A quantum dot of 17 unit cubes in four layers

Layer 1:
· · · ·
· · · ·
A · · ·
· · · ·

Layer 2:
· B · ·
C D · ·
E F G ·
H I J ·

Layer 3:
· · · ·
· · · ·
· K L ·
M · N ·

Layer 4:
· · · ·
· · · ·
· · O P
· · Q ·

Layers are stacked along z, with x to the right and y up the page. Bound the lowest eigenvalue λ of the continuum −∇² in the union of A to Q, with ψ = 0 on its surface. Is the seven-point finite-difference eigenvalue a bound here?

Bounds are rounded outwards (lower ones down, upper ones up). Gaps come from the printed bounds.

Enlarging the dot lowers λ, so the enclosing 4×4×4 box gives λ ≥ π²(1/16 + 1/16 + 1/16) ≥ 1.850. The ball of the same volume 17, with a radius just under 1.5951, lies lower too (Faber–Krahn), so λ ≥ π²/1.5951² ≥ 3.879. Along a wall-to-wall chord of length ℓ, the kinetic energy is at least π²/ℓ² per unit probability. Summed over the axis-parallel chords through a point, 1/ℓ² is 1/16 + 1/9 + 1/4 = 61/144 in F; 1/9 + 1/9 + 1/4 = 17/36 in E, G, H and J; 1/9 + 1/4 + 1/4 = 11/18 in L and O; 1/16 + 1/9 + 1 = 169/144 in I; 1/16 + 1/4 + 1 = 21/16 in D; 1/9 + 1/4 + 1 = 49/36 in C, N and Q; and no less in A, B, K, M and P. So λ ≥ 61π²/144 ≥ 4.180.

A plane section, which costs at least its own lowest level (certified separately), can replace two of the chords. Each cube then pays for its section and for the chord normal to it.

normal | sections and their lower bounds | a cheapest cube | λ ≥
x | GJLNOQ 3.56; ACEHM 7.68; BDFIK 8.03; P 19.73 | G: 3.56 + π²/9 | 4.65
y | AEFGKLOP 4.45; HIJMNQ 8.91; CD 12.33; B 19.73 | F: 4.45 + π²/16 | 5.06
z | BCDEFGHIJ 2.69; KLN, OPQ 9.58; A, M 19.73 | G: 2.69 + π²/9 | 3.78

The inscribed 2×3×1 box CDEFHI gives λ ≤ 49π²/36 ≤ 13.44. A better trial state mixes the normalized ground states of four boxes, each extended by zero: u₁ on CDEFHI (2×3×1, level 13.44), u₂ on EFGHIJ (3×2×1, level 13.44), u₃ on GJLNOQ (1×2×3, level 13.44) and u₄ on FGKL (2×1×2, level 14.81). Where they overlap, (∫uᵢuⱼ, ∫∇uᵢ·∇uⱼ) is (0.656, 7.92) for u₁u₂; (0.136, 0.151) for u₁u₄; (0.128, 0.598) for u₂u₃; (0.291, 1.77) for u₂u₄ and u₃u₄. These are rounded to the safe side, and ψ = 4u₁ + 9u₂ + 10u₃ + 10u₄ has ∫ψ² ≥ 488.732 and ∫|∇ψ|² ≤ 5491.24, so λ ≤ 11.24.

Hersch's method gives each shared face its own number p, and adds p∫ψ² over that face to the energy on one side and −p∫ψ² on the other, which changes nothing in total. Each cube then separates into intervals with these Robin coefficients at their ends (∞ at walls), and λ is at least the lowest cube's level. The table gives each interval's two coefficients and its ground state, with rounded constants and coordinates measured within the cube, and adds up the exact levels, each rounded down.

cube | x ends: ground state | y | z | level ≥
A | (∞, ∞): sin(πx) | (∞, ∞): sin(πy) | (∞, −3.3): sinh(3.29z) | 9.86 + 9.86 − 10.83 = 8.89
B | (∞, ∞): sin(πx) | (−3.3, ∞): sinh(3.29(1−y)) | (∞, ∞): sin(πz) | 9.86 − 10.83 + 9.86 = 8.89
C | (∞, −1): x | (−1.4, ∞): sinh(1.14(1−y)) | (∞, ∞): sin(πz) | −1.31 + 9.86 = 8.55
D | (1, ∞): sin(2.03(1−x)) | (−2.3, 3.3): sinh(2.29(1−y) + 0.86) | (∞, ∞): sin(πz) | 4.11 − 5.26 + 9.86 = 8.71
E | (∞, −0.8): sin(0.759x) | (0.8, 1.4): cos(1.34y − 0.54) | (3.3, ∞): sin(2.49(1−z)) | 0.57 + 1.80 + 6.22 = 8.59
F | (0.8, 0.3): cos(0.981x − 0.68) | (1.2, 2.3): cos(1.60y − 0.64) | (∞, 1.7): sin(2.22z) | 0.96 + 2.57 + 4.94 = 8.47
G | (−0.3, ∞): sin(1.35(1−x)) | (0.7, ∞): sin(1.92(1−y)) | (∞, 0.3): sin(1.74z) | 1.82 + 3.68 + 3.03 = 8.53
H | (∞, −0.3): sin(1.35x) | (∞, −0.8): sin(0.759y) | (∞, 3.3): sin(2.49z) | 1.82 + 0.57 + 6.22 = 8.61
I | (0.3, −0.7): cosh(0.836x + 0.38) | (∞, −1.2): sinh(0.790y) | (∞, ∞): sin(πz) | −0.70 − 0.63 + 9.86 = 8.53
J | (0.7, ∞): sin(1.92(1−x)) | (∞, −0.7): sin(0.921y) | (∞, 0.9): sin(1.99z) | 3.68 + 0.84 + 3.97 = 8.49
K | (∞, −0.6): sin(1.05x) | (∞, ∞): sin(πy) | (−1.7, ∞): sinh(1.55(1−z)) | 1.10 + 9.86 − 2.42 = 8.54
L | (0.6, ∞): sin(1.88(1−x)) | (1.2, ∞): sin(2.09(1−y)) | (−0.3, 1.6): sin(0.752(1−z) + 0.44) | 3.53 + 4.37 + 0.56 = 8.46
M | (∞, ∞): sin(πx) | (∞, ∞): sin(πy) | (−3.3, ∞): sinh(3.29(1−z)) | 9.86 + 9.86 − 10.83 = 8.89
N | (∞, ∞): sin(πx) | (∞, −1.2): sinh(0.790y) | (−0.9, 1.2): sinh(0.844(1−z) + 0.87) | 9.86 − 0.63 − 0.72 = 8.51
O | (∞, 3.3): sin(2.49x) | (1.2, ∞): sin(2.09(1−y)) | (−1.6, ∞): sinh(1.43(1−z)) | 6.22 + 4.37 − 2.04 = 8.55
P | (−3.3, ∞): sinh(3.29(1−x)) | (∞, ∞): sin(πy) | (∞, ∞): sin(πz) | −10.83 + 9.86 + 9.86 = 8.89
Q | (∞, ∞): sin(πx) | (∞, −1.2): sinh(0.790y) | (−1.2, ∞): sinh(0.790(1−z)) | 9.86 − 0.63 − 0.63 = 8.60

Hence λ ≥ 8.46, set by L, which beats the planes' 5.06. Subdividing tightens this. Each row below uses the optimal p on its grid for the lower bound, and Rayleigh–Ritz with piecewise triquadratic functions for the upper one. Graded parts grow as 1:3:5 from both ends.

parts per side | numbers p | functions | lower | upper | gap/upper | time
1 | 22 | 45 | 8.53 | 10.06 | 15% | 10 ms
2 equal | 292 | 675 | 8.92 | 9.82 | 9.2% | 50 ms
4 equal | 2800 | 6951 | 9.28 | 9.72 | 4.5% | 0.6 s
4 graded | 2800 | 6951 | 9.39 | 9.69 | 3.1% | 0.6 s
6 graded | 9972 | 25355 | 9.52 | 9.67 | 1.6% | 4.3 s

On a box, the seven-point Laplacian always underestimates λ. On this region it gives, in floating point:

spacing | inner points | eigenvalue | verdict
1/2 | 45 | 9.75 | too high
1/3 | 236 | 9.96 | too high
1/4 | 675 | 9.94 | too high
1/6 | 2705 | 9.87 | too high
1/8 | 6951 | 9.82 | too high

So it is not a lower bound here.